The hyperfine ground state of a colour centre with 21 nuclei

A spin 1, S₁, has H = Σ A S₁·I (model values, MHz) with 1 × ²⁹Si (I = 1/2, A = 50), 6 × ¹³C (I = 1/2, A = 15), 3 × ¹³C (I = 1/2, A = 10), 6 × ¹³C (I = 1/2, A = 6), 1 × ¹³C (I = 1/2, A = 3), 2 × ¹³C (I = 1/2, A = −20) and 2 × ¹³C (I = 1/2, A = −30). Bound the lowest energy E₀.

Bounds are rounded outwards (lower ones down, upper ones up), term by term in the sums for δ. Errors come from the printed bounds.

E₀ is at least the sum of the minima of H's parts, and for spins a ≤ b a dot product lies between −a(b+1) and ab. Nucleus by nucleus, E₀ ≥ −50×(1/2)×(1 + 1) − 6×15×(1/2)×(1 + 1) − 3×10×(1/2)×(1 + 1) − 6×6×(1/2)×(1 + 1) − 3×(1/2)×(1 + 1) − 2×20×1×(1/2) − 2×30×1×(1/2) = −259.

Call the groups' total spins S₂ to S₈. A star of bonds has no sign problem, so by Perron–Frobenius the ground state has each at its largest size, K = 1/2 for S₂, 6×1/2 = 3 for S₃, 3×1/2 = 3/2 for S₄, 6×1/2 = 3 for S₅, 1/2 for S₆, 2×1/2 = 1 for S₇ and 2×1/2 = 1 for S₈. Lieb–Mattis gives its total spin, S = |1/2 + 3 + 3/2 + 3 + 1/2 − 1 − 1 − 1| = 11/2. The collinear state gives E₀ ≤ −1×(50×1/2 + 15×3 + 10×3/2 + 6×3 + 3×1/2 + 20×1 + 30×1) = −154.5, and group by group E₀ ≥ −50×(1/2)×(1 + 1) − 15×1×(3 + 1) − 10×1×(3/2 + 1) − 6×1×(3 + 1) − 3×(1/2)×(1 + 1) − 20×1×1 − 30×1×1 = −212.

Slice the couplings into nested layers, each with one coupling to a sum of spins S(…):
  35 S₁·S₂ ≥ −35×(1/2)×(1 + 1) = −35
  5 S₁·S(2,3) ≥ −5×1×(7/2 + 1) = −22.5
  4 S₁·S(2,3,4) ≥ −4×1×(5 + 1) = −24
  3 S₁·S(2,3,4,5) ≥ −3×1×(8 + 1) = −27
  3 S₁·S(2…6) ≥ −3×1×(17/2 + 1) = −28.5
  −20 S₁·S₇ ≥ −20×1×1 = −20
  −30 S₁·S₈ ≥ −30×1×1 = −30
So E₀ ≥ −187.

The negative couplings give at least −50, and the positive ones can be treated better. Split S₁ into 2 spins 1/2, and minimize each alone. For spin 1/2 and A > 0 the ground state has every group up and the central spin down, mixed with single flip-flops. Its energy is −ΣAK/2 − δ, where the secular equation reads δ = Σ A²K/(2ΣAK + 2δ − A). Here 2ΣAK = 209 and A²K = 50²×1/2 = 1250, 15²×3 = 675, 10²×3/2 = 150, 6²×3 = 108, 3²×1/2 = 4.5. The right side falls with δ, so upper and lower bounds alternate, starting from half the largest A:
  δ ≤ 25 gives δ ≥ 1250/209 + 675/244 + 150/249 + 108/253 + 4.5/256 ≥ 5.98 + 2.766 + 0.602 + 0.426 + 0.017 = 9.791
  δ ≥ 9.791 gives δ ≤ 1250/178.582 + 675/213.582 + 150/218.582 + 108/222.582 + 4.5/225.582 ≤ 7 + 3.17 + 0.69 + 0.49 + 0.02 = 11.37
  δ ≤ 11.37 gives δ ≥ 1250/181.74 + 675/216.74 + 150/221.74 + 108/225.74 + 4.5/228.74 ≥ 6.877 + 3.114 + 0.676 + 0.478 + 0.019 = 11.164
  δ ≥ 11.164 gives δ ≤ 1250/181.328 + 675/216.328 + 150/221.328 + 108/225.328 + 4.5/228.328 ≤ 6.894 + 3.121 + 0.678 + 0.48 + 0.02 = 11.193
So E₀ ≥ −50 − 2×(209/4 + 11.193) = −176.886.

From above, couple spins of sizes a and b to c (a ⊗ b → c), step by step. In a coupled state Sᵢ acts as gᵢS(X) (projection theorem), with g = 1 at first. Joining X to Y adds the energy G times the product S(X)·S(Y), where G = Σ A gᵢgⱼ over the bonds between them:
  Align S(1,7,8) to 3: g = 1/3, inner bonds −20×1 − 30×1 = −50.
  Align S(3,4,5) to 15/2: g = 1/5 for spin 3/2 and 2/5 for spin 3.
  S(1,7,8) with S₂, 3 ⊗ 1/2 → 5/2: product (8.75 − 12 − 0.75)/2 = −2, G = 50×(1/3) = 50/3, energy −100/3; g scales by (12 − 2)/8.75 = 8/7 and −1/7.
  S(1,2,7,8) with S(3,4,5), 5/2 ⊗ 15/2 → 5: product (30 − 8.75 − 63.75)/2 = −21.25, G = 15×(8/21)×(2/5) + 10×(1/5)×(8/21) + 6×(8/21)×(2/5) = 416/105, energy −1768/21; g scales by (8.75 − 21.25)/30 = −5/12 and 17/12.
  S(1…5,7,8) with S₆, 5 ⊗ 1/2 → 11/2: product (35.75 − 30 − 0.75)/2 = 2.5, G = 3×(−10/63) = −10/21, energy −25/21.
So E₀ ≤ −50 − 100/3 − 1768/21 − 25/21 = −1181/7, with S = 11/2.

Diagonalizing 749 states certifies −172.92 ≤ E₀ ≤ −172.91 MHz. Measured from the upper end, and relative to the 18.41 that it gains below the collinear state, the errors are 468% for nuclei, 212% for groups, 77% for layers, 22% for δ and 23% for the coupled state. At total Sᶻ = 11/2, ⟨Sᶻ⟩ ≈ −0.792 for S₁, 0.390 for S₂, 2.739 for S₃, 1.415 for S₄, 2.912 for S₅, 0.495 for S₆, −0.832 for S₇ and −0.827 for S₈.